Onsager's bound for 42 line charges in an anisotropic harmonic trap

42 classical line charges (or point vortices) move in a plane: 30 of kind A (charge q = 1) and 12 of kind B (charge q = 4). A pair at distance r has the energy −qq′ ln r, and the trap gives each particle q(x² + 3y²)/2. Enclose the lowest energy E₀.

Bounds are rounded outwards (lower ones down, upper ones up). Gaps come from the printed bounds.

Onsager's idea is to smear each charge over a disc of radius a. By Newton's theorem that can only lower the repulsions, and it adds the self-energy q²(1/8 − ½ ln a). The result is a charged fluid, whose energy is convex in its density, so it can't lie below the fluid's equilibrium.

The fluid. A uniform ellipse with charge Q = 78 and semi-axes X, Y has the inner field 2Q(x/X, y/Y)/(X + Y). To cancel the trap it needs X(X + Y) = 156 and Y(X + Y) = 52. So (X + Y)² = 208, X = 10.8167 and Y = 3.6056. Its energy is Q²[3/8 − ½ ln((X + Y)/2)] = 6084[3/8 − ¼ ln(52)] = −3728.342.

Smearing also raises a particle's trap energy by (1/2)qa². The two costs are least at a² = (1/2)q, when the disc has the fluid's density, and then total q²(3/8 − ½ ln a). The table uses the unrounded a.
kind | a | cost each | cost in all
A | 0.7071 | 0.54829 | 16.449
B | 1.4142 | 3.22741 | 38.729
Subtracting 55.178 gives E₀ ≥ −3783.520.

The best of 300 numerical descents gives −3783.520 ≤ E₀ ≤ −3782.913. Smearing adds 27.75 to each of its second moments Σqx², which the table compares with the fluid's.
axis | fluid's edge | farthest particle | fluid's moment | crystal's | smeared crystal's
x | 10.82 | 9.49 | 2282 | 2255 | 2283
y | 3.61 | 3.07 | 253.5 | 225.5 | 253.3

Overlapping discs account for 11.1% of the gap (uncertified, from unrounded values): 28 AA pairs within 1.41, the closest at 1.17 (2.1%); 42 AB pairs within 2.12, the closest at 1.85 (5.8%) and 9 BB pairs within 2.83, the closest at 2.51 (3.2%). The rest is the smeared crystal's energy above the fluid's. Relative to Σq² = 222, the gap is 0.27%. Other shapes, each at its best size, do no better:
smearing | lower bound | gap
hollow rings | −3794.3 | 5.1%
Gaussian clouds | −3787.81 | 2.2%
discs of one radius, 1.193 | −3792.02 | 4.1%